The zero-point energy of springs on a strip of four triangles

Each site has a position x and a momentum p = −i∂/∂x. Enclose the lowest eigenvalue E₀ of
  (a) 2H = Σ pᵢ² + 2x₁² + 2x₂² + 2x₃² + 2x₄² + 2x₅² + 2x₆² + 3(x₁ − x₂)² + 3(x₁ − x₃)² + 3(x₂ − x₃)² + 3(x₂ − x₄)² + 3(x₃ − x₄)² + 3(x₃ − x₅)² + 3(x₄ − x₅)² + 3(x₄ − x₆)² + 3(x₅ − x₆)²
  (b) 2H = Σ pᵢ² + x₁² + x₂² + x₃² + x₄² + x₅² + x₆² + 3(x₁ − x₂)² + 3(x₁ − x₃)² + 3(x₂ − x₃)² + 3(x₂ − x₄)² + 3(x₃ − x₄)² + 3(x₃ − x₅)² + 3(x₄ − x₅)² + 3(x₄ − x₆)² + 3(x₅ − x₆)²

Bounds are rounded outwards (lower ones down, upper ones up), and the rounded matrix W has its diagonal lowered where the proof needs it. Percentages come from the rounded numbers as printed.

(a) The potential is xᵀKx/2, with K = [[8, −3, −3, 0, 0, 0], [−3, 11, −3, −3, 0, 0], [−3, −3, 14, −3, −3, 0], [0, −3, −3, 14, −3, −3], [0, 0, −3, −3, 11, −3], [0, 0, 0, −3, −3, 8]]. Dropping the springs gives E₀ ≥ 3√2 ≥ 4.2426, and a product of Gaussians gives E₀ ≤ ½Σ√Kᵢᵢ = 2√2 + √11 + √14 ≤ 9.8868. The exact answer is ½ tr √K, so let W be a rounded, symmetric √K. With A = ∇ + Wx and R = K − W², 2H = A†·A + ΣWᵢᵢ + xᵀRx. If R is diagonally dominant then R ⪰ 0, and ½ tr W is a lower bound. The energy of the state exp(−xᵀWx/2) exceeds that by ¼ tr(RW⁻¹), which is at most (tr R)/(4w) if W ⪰ w > 0.

Keeping only the diagonal and the bonds, take W = [[2.4, −0.6, −0.5, 0, 0, 0], [−0.6, 2.9, −0.5, −0.5, 0, 0], [−0.5, −0.5, 3.3, −0.5, −0.5, 0], [0, −0.5, −0.5, 3.3, −0.5, −0.5], [0, 0, −0.5, −0.5, 2.9, −0.6], [0, 0, 0, −0.5, −0.6, 2.4]].
Then R = [[1.63, −0.07, −0.45, −0.55, −0.25, 0], [−0.07, 1.73, −0.45, −0.15, −0.5, −0.25], [−0.45, −0.45, 2.11, −0.2, −0.15, −0.55], [−0.55, −0.15, −0.2, 2.11, −0.45, −0.45], [−0.25, −0.5, −0.15, −0.45, 1.73, −0.07], [0, −0.25, −0.55, −0.45, −0.07, 1.63]], whose diagonal dominates by 0.31, 0.31, 0.31, 0.31, 0.31, 0.31. So E₀ ≥ 8.6. Gershgorin's discs give w = 1.3, and E₀ ≤ 8.6 + 10.94/(4·1.3) = 2783/260 ≤ 10.7039, which does not improve on the earlier upper bound.

Take W = [[2.66, −0.56, −0.54, −0.1, −0.06, −0.04], [−0.56, 3.14, −0.54, −0.5, −0.1, −0.06], [−0.54, −0.54, 3.56, −0.5, −0.5, −0.1], [−0.1, −0.5, −0.5, 3.56, −0.54, −0.54], [−0.06, −0.1, −0.5, −0.54, 3.14, −0.56], [−0.04, −0.06, −0.1, −0.54, −0.56, 2.66]].
Then R = [[0.304, −0.102, −0.0276, 0.018, −0.0544, 0.0376], [−0.102, 0.2716, 0.0096, −0.0624, 0.0208, −0.0544], [−0.0276, 0.0096, 0.2332, −0.088, −0.0624, 0.018], [0.018, −0.0624, −0.088, 0.2332, 0.0096, −0.0276], [−0.0544, 0.0208, −0.0624, 0.0096, 0.2716, −0.102], [0.0376, −0.0544, 0.018, −0.0276, −0.102, 0.304]], whose diagonal dominates by 0.0644, 0.0224, 0.0276, 0.0276, 0.0224, 0.0644. So E₀ ≥ 9.36. Gershgorin's discs give w = 1.36, and E₀ ≤ 9.36 + 1.6176/(4·1.36) = 6567/680 ≤ 9.6574.

Hence 9.36 ≤ E₀ ≤ 9.6574, a gap of 5.5% of the upper bound on what the springs add (9.6574 − 4.2426 = 5.4148). Numerically (uncertified) E₀ ≈ 9.4904, so the upper bound has 56% of the slack.

(b) Now K = [[7, −3, −3, 0, 0, 0], [−3, 10, −3, −3, 0, 0], [−3, −3, 13, −3, −3, 0], [0, −3, −3, 13, −3, −3], [0, 0, −3, −3, 10, −3], [0, 0, 0, −3, −3, 7]]. Without springs, E₀ ≥ 3, and a product of Gaussians gives E₀ ≤ ½Σ√Kᵢᵢ = √7 + √10 + √13 ≤ 9.4136.

Keeping only the diagonal and the bonds, take W = [[2.1, −0.6, −0.6, 0, 0, 0], [−0.6, 2.6, −0.6, −0.6, 0, 0], [−0.6, −0.6, 3.1, −0.6, −0.6, 0], [0, −0.6, −0.6, 3.1, −0.6, −0.6], [0, 0, −0.6, −0.6, 2.6, −0.6], [0, 0, 0, −0.6, −0.6, 2.1]].
Then R = [[1.87, −0.54, −0.24, −0.72, −0.36, 0], [−0.54, 2.16, −0.3, 0.06, −0.72, −0.36], [−0.24, −0.3, 1.95, 0, 0.06, −0.72], [−0.72, 0.06, 0, 1.95, −0.3, −0.24], [−0.36, −0.72, 0.06, −0.3, 2.16, −0.54], [0, −0.36, −0.72, −0.24, −0.54, 1.87]], whose diagonal dominates by 0.01, 0.18, 0.63, 0.63, 0.18, 0.01. So E₀ ≥ 7.8. Gershgorin's discs give w = 0.7, and E₀ ≤ 7.8 + 11.96/(4·0.7) = 169/14 ≤ 12.0715, which does not improve on the earlier upper bound.

Take W = [[2.44, −0.62, −0.6, −0.12, −0.1, −0.06], [−0.62, 2.94, −0.58, −0.56, −0.12, −0.1], [−0.6, −0.58, 3.38, −0.56, −0.56, −0.12], [−0.12, −0.56, −0.56, 3.38, −0.58, −0.6], [−0.1, −0.12, −0.56, −0.58, 2.94, −0.62], [−0.06, −0.1, −0.12, −0.6, −0.62, 2.44]].
Then R = [[0.274, −0.0976, 0.002, −0.0788, 0.0208, 0.0248], [−0.0976, 0.2976, −0.0992, 0.0104, −0.068, 0.0208], [0.002, −0.0992, 0.2376, −0.008, 0.0104, −0.0788], [−0.0788, 0.0104, −0.008, 0.2376, −0.0992, 0.002], [0.0208, −0.068, 0.0104, −0.0992, 0.2976, −0.0976], [0.0248, 0.0208, −0.0788, 0.002, −0.0976, 0.274]], whose diagonal dominates by 0.05, 0.0016, 0.0392, 0.0392, 0.0016, 0.05. So E₀ ≥ 8.76. Gershgorin's discs give w = 0.94, and E₀ ≤ 8.76 + 1.6184/(4·0.94) = 8639/940 ≤ 9.1905.

Hence 8.76 ≤ E₀ ≤ 9.1905, a gap of 7.0% of the upper bound on what the springs add (9.1905 − 3 = 6.1905). Numerically E₀ ≈ 8.9011, so the upper bound has 67% of the slack.